Two spinless fermions in a box, in one dimension

Two spinless fermions (ħ = m = 1) move in the continuum between hard walls at x = ±6. They have the Rydberg-dressed repulsion w(r) = 1/[1 + (r/2)⁶]. E is the lowest level, and E′ the second level.

Bounds, including those on one-particle levels, are rounded outwards (lower ones down, upper ones up). Gaps come from the printed numbers.

The lowest one-particle levels are:
orbital | free wavenumber | energy | certified at least
1 | (1/12)π | 0.034 | 0.034
2 | (1/6)π | 0.137 | 0.137
3 | (1/4)π | 0.308 | 0.308
4 | (1/3)π | 0.548 | 0.548
5 | (5/12)π | 0.857 | 0.856
Dropping w gives E ≥ 0.034 + 0.137 = 0.171.

A preliminary trial state gives E ≤ 0.23. Bazley's inequality w ≥ P[P(w + c)⁻¹P]⁻¹P − c holds for any projection P and shift c > 0. If P keeps the orbital products with energy under the cutoff 0.23 + c, all others stay at or above 0.23, and a finite matrix gives the bound. For the orbitals (1,2) alone, ⟨w⟩ ≈ 0.347 − 0.255 ≈ 0.092 would become 1/7.837 − 0.1 ≈ 0.028 at c = 0.1. The cutoff 0.33 keeps one state and gives 0.198. The final trial state's main configurations in the first eight orbitals have these uncertified weights.
orbitals | energy | in that matrix's lowest state | in the final trial state
(1,2) | 0.034 + 0.137 = 0.171 | 1.0000 | 0.9363
(2,3) | 0.137 + 0.308 = 0.445 | left out | 0.0520
(3,4) | 0.308 + 0.548 = 0.856 | left out | 0.0057
(1,4) | 0.034 + 0.548 = 0.582 | left out | 0.0042
(4,5) | 0.548 + 0.856 = 1.404 | left out | 0.0009
(2,5) | 0.137 + 0.856 = 0.993 | left out | 0.0007
all others | – | under 0.0005 | 0.0002

Rayleigh–Ritz gives upper bounds, and gaps are relative to w's effect, 0.0503.
c | cutoff | states | lower | upper | gap | time
0.1 | 0.33 | 1 | 0.198 | 0.264 | 131% | 80 ms
0.3 | 0.53 | 3 | 0.213 | 0.233 | 40% | 90 ms
1 | 1.23 | 9 | 0.2206 | 0.2232 | 5.2% | 80 ms
3 | 3.23 | 29 | 0.221243 | 0.221328 | 0.17% | 90 ms
10 | 10.23 | 104 | 0.2212834 | 0.2212856 | 0.0044% | 0.12 s
So 0.2212834 ≤ E ≤ 0.2212856. The trial state has ⟨w⟩ ≈ 0.0279 and largest natural occupations 0.991, 0.991, 0.009, 0.009.

The same method encloses the other states.
state | bound without w | main orbitals and weight | lower | upper | minus E
second level | 0.342 | (1,3), 91% | 0.4363838 | 0.4363868 | [0.2150982, 0.2151034]
third level | 0.445 | (2,3), 85% | 0.5546528 | 0.5546607 | [0.3333672, 0.3333773]

Other repulsions give:
w | E | E′ − E
0.1/[1 + (r/2)⁶] | [0.17983, 0.17984] | [0.17789, 0.17791]
0.25/[1 + (r/2)⁶] | [0.19032, 0.19033] | [0.18659, 0.18661]
0.5/[1 + (r/2)⁶] | [0.20361, 0.20362] | [0.19843, 0.19845]
1.5/[1 + (r/2)⁶] | [0.23297, 0.23298] | [0.22627, 0.22629]